A particle in a convex heptagon

The vertices are A(0, 0), B(5, 0), C(8, 2), D(9, 5), E(7, 5), F(2, 4) and G(0, 1). Bound the lowest eigenvalue λ of the continuum −∇² with hard walls.

Bounds are rounded outwards (lower ones down, upper ones up), and mean energies are rounded up. Gaps and errors come from the printed bounds.

Each side has a linear function d that vanishes on it, and a point's distance from it is d/|∇d|.

side | function | length | value at (4, 2) | length/distance
AB | d₁ = y | 5 | 2 | 5/2
BC | d₂ = 3y + 10 − 2x | √13 | 8 | 13/8
CD | d₃ = y + 22 − 3x | √10 | 12 | 5/6
DE | d₄ = 5 − y | 2 | 3 | 2/3
EF | d₅ = x + 18 − 5y | √26 | 12 | 13/6
FG | d₆ = 3x + 2 − 2y | √13 | 10 | 13/10
GA | d₇ = x | 1 | 4 | 1/4

The area is S = 31, the perimeter P = 23.472, and the last column adds up to Q = 9.3417. As 7d₁ + d₂ + 2d₅ = 46, the inradius is R ≤ 46/(7 + √13 + 2√26) ≤ 2.212. With j = 2.4048255… the first zero of J₀, the classical inequalities for convex regions give:

name | inequality | bound
Hersch | λ ≥ (π/2R)² | 0.5042
Makai | λ ≥ (πP/4S)² | 0.3536
Faber–Krahn | λ ≥ πj²/S | 0.5860
Pólya–Szegő | λ ≤ j²Q/2S | 0.8714
Pólya | λ ≤ (πP/2S)² | 1.415

Next, |∇ψ|² = (∂yψ)² + (∂xψ)². The longest chords in these directions are (23/5)×(0, 1) (between B and (5, 23/5)) and (22/3)×(1, 0) (between C and (2/3, 2)). On a chord t×v, the squared derivative along v costs at least π²/t², so λ ≥ π²(25/529 + 9/484) ≥ 0.6499.

Barta's bound is the infimum of −∇²φ/φ for a positive φ. With φ = d₁^0.9 d₂^0.1 d₃^0.9 d₄^0.3 d₅^0.7 d₆^0.4 d₇^0.6 that ratio is

0.09/d₁² + 1.17/d₂² + 0.9/d₃² + 0.21/d₄² + 5.46/d₅² + 3.12/d₆² + 0.24/d₇² − 0.54/(d₁d₂) − 1.62/(d₁d₃) + 0.54/(d₁d₄) + 6.3/(d₁d₅) + 1.44/(d₁d₆) − 1.62/(d₂d₃) + 0.18/(d₂d₄) + 2.38/(d₂d₅) + 0.96/(d₂d₆) + 0.24/(d₂d₇) + 0.54/(d₃d₄) + 10.08/(d₃d₅) + 7.92/(d₃d₆) + 3.24/(d₃d₇) − 2.1/(d₄d₅) − 0.48/(d₄d₆) − 7.28/(d₅d₆) − 0.84/(d₅d₇) − 1.44/(d₆d₇).

Exact Bernstein coefficients on 21 triangles show it to be at least 0.53. At (4.7, 2.2), where d = (2.2, 7.2, 10.1, 2.8, 11.7, 11.7, 4.7), it is 0.5313. This bound is below Faber–Krahn's.

Crouzeix–Raviart elements prove λ₂ ≥ 1.33, so Temple's bound is mean − variance/(1.33 − mean). The trial states are d₁d₂d₃d₄d₅d₆d₇ times a polynomial. The mean energy and variance below belong to the polynomial that is best for Temple, and Rayleigh's upper bound has its own.

degree | terms | mean | variance | Temple | Rayleigh | gap/Rayleigh | time
0 | 1 | 0.8459 | 0.557 | no bound | 0.8459 | – | 8 ms
1 | 3 | 0.8517 | 0.501 | no bound | 0.8341 | – | 7 ms
2 | 6 | 0.7969 | 0.3365 | 0.1656 | 0.7782 | 79% | 10 ms
4 | 15 | 0.7946 | 0.2056 | 0.4105 | 0.7680 | 47% | 10 ms
6 | 28 | 0.7992 | 0.1375 | 0.5401 | 0.7655 | 29% | 20 ms
8 | 45 | 0.8015 | 0.11295 | 0.5877 | 0.76435 | 23% | 40 ms

Lehmann–Goerisch with 971 quintic finite-element functions gives 0.7634894 ≤ λ ≤ 0.7634910. Measured from the latter, Temple's error at degree 8 is about 200 times Rayleigh's. At E, with 168.7°, ψ grows as r^1.07, but these polynomials as r².